Three proposed lower bounds for three attracting masses, 5, 7 and 7

In the 3D continuum (ħ = 1), three particles with masses 5, 7 and 7 have
H = p₁²/10 + p₂²/14 + p₃²/14 − 1/r₁₂ − 2/r₁₃ − 3/r₂₃.
E is the bottom of the spectrum at zero total momentum, with no exchange symmetry imposed.
Test these claims.
(a) Replace each −g/r by its tangent in r², −3g/(2d) + gr²/(2d³), with g/d³ = 3mᵢmⱼ. All six modes then have frequency √57, so E ≥ 3√57 − 1.5·(105^(1/3) + 420^(1/3) + 1323^(1/3)).
(b) The local energy of exp(−35r₁₂/12 − 35r₁₃/6 − 21r₂₃/2) is −553/24 − (245/72)·cos θ₁ − (35/8)·cos θ₂ − (35/4)·cos θ₃, with θᵢ the angle at i. A triangle's cosines sum to at most 3/2, at 60°, so E ≥ −553/24 − (245/72 + 35/8 + 35/4)/2.
(c) The local energy of exp(−35r₁₂/24 − 35r₁₃/12 − 21r₂₃/4) is at least its value for a large triangle, where the 1/r terms vanish and no cosine exceeds 1: E ≥ (−35/24 − 35/6 − 63/4 − 245/72 − 35/8 − 35/4)/4.

Final and intermediate bounds are rounded outwards (lower ones down, upper ones up) unless marked otherwise, with their coefficients rounded in the safe direction. The gap comes from the printed bounds.

1. A trial state. Any state's mean energy bounds E from above. Put r₁₂ = x + y, r₁₃ = x + z, r₂₃ = y + z, with volume r₁₂r₁₃r₂₃ dx dy dz. For the weight exp(−αx − βy − γz), let Π = αβγ. In units of 1/Π³, the overlap (the integral of 1) is 2(α + β + γ)(αβ + αγ + βγ) − 4Π, and the integral of 1/r₁₂ is 2α²β² + (α + β + γ)Π. By parts, ψ = e^(−F) has ⟨p²⟩ = ⟨∇²F⟩/2. Take ψ = exp(−r₁₂ − 3r₁₃/2 − 5r₂₃/2).
ψ² has (α, β, γ) = (5, 7, 8), Π = 280 and overlap 2·20·131 − 4·280 = 4120. 1/r₁₂ gives 2·35² + 5600 = 8050, 1/r₁₃ gives 2·40² + 5600 = 8800 and 1/r₂₃ gives 2·56² + 5600 = 11872.
Then p₁² gives 8050 + (3/2)·8800 = 21250, p₂² gives 8050 + (5/2)·11872 = 37730 and p₃² gives (3/2)·8800 + (5/2)·11872 = 42880. The kinetic energy is 0.1·21250 + (1/14)·37730 + (1/14)·42880 = 55180/7 and the net attraction is 8050 + 2·8800 + 3·11872 = 61266.
Multiplying the exponents by λ gives ⟨H⟩ ≤ 1.9134λ² − 14.870λ. At λ ≈ 3.886, E ≤ −14.870²/(4·1.9134) ≤ −28.89.

2. A bound that holds. Each of these momenta is conjugate to its pair's separation, and is squared using p₁ + p₂ + p₃ = 0:
k₁₂ = 2p₁/3 − p₂/3, k₁₂² = 2p₁²/3 + p₂²/3 − 2p₃²/9
k₁₃ = 0.8p₁ − p₃/5, k₁₃² = 0.8p₁² − 0.16p₂² + p₃²/5
k₂₃ = 0.53p₂ − 0.47p₃, k₂₃² = −0.2491p₁² + 0.53p₂² + 0.47p₃²
The kinetic energy is at least 0.0608k₁₂² + 0.115k₁₃² + 0.131k₂₃², term by term:
p₁²: (2/3)·0.0608 + 0.8·0.115 − 0.2491·0.131 ≤ 0.1
p₂²: (1/3)·0.0608 − 0.16·0.115 + 0.53·0.131 ≤ 1/14
p₃²: −(2/9)·0.0608 + 0.2·0.115 + 0.47·0.131 ≤ 1/14
As ak² − g/r ≥ −g²/(4a), E ≥ −(1/0.0608 + 4/0.115 + 9/0.131)/4 ≥ −29.99.

3. The claims.
(a) comes to −12.13 (rounded down), and is false: the trial state lies at least 16.76 below it. −1/r is concave in r², so its tangents lie above it, and the number is an upper bound.
(b) comes to −31.30 (rounded up). That's true, as E ≥ −29.99, but the argument fails. With unequal weights the equilateral triangle isn't the worst: the cosine terms reach ((35/4)·(35/8)/(245/72) + (35/4)·(245/72)/(35/8) + (35/8)·(245/72)/(35/4))/2 ≈ 9.878, not 8.264.
(c) comes to −9.90 (rounded down), and is false: the trial state lies at least 18.99 below it. Those exponents are half the cusp values, so −1/(2r₁₂) − 1/r₁₃ − 3/(2r₂₃) is left over and the local energy has no lower bound.

Result: −29.99 ≤ E ≤ −28.89. The gap is 3.8% of the trial state's total binding, 28.89.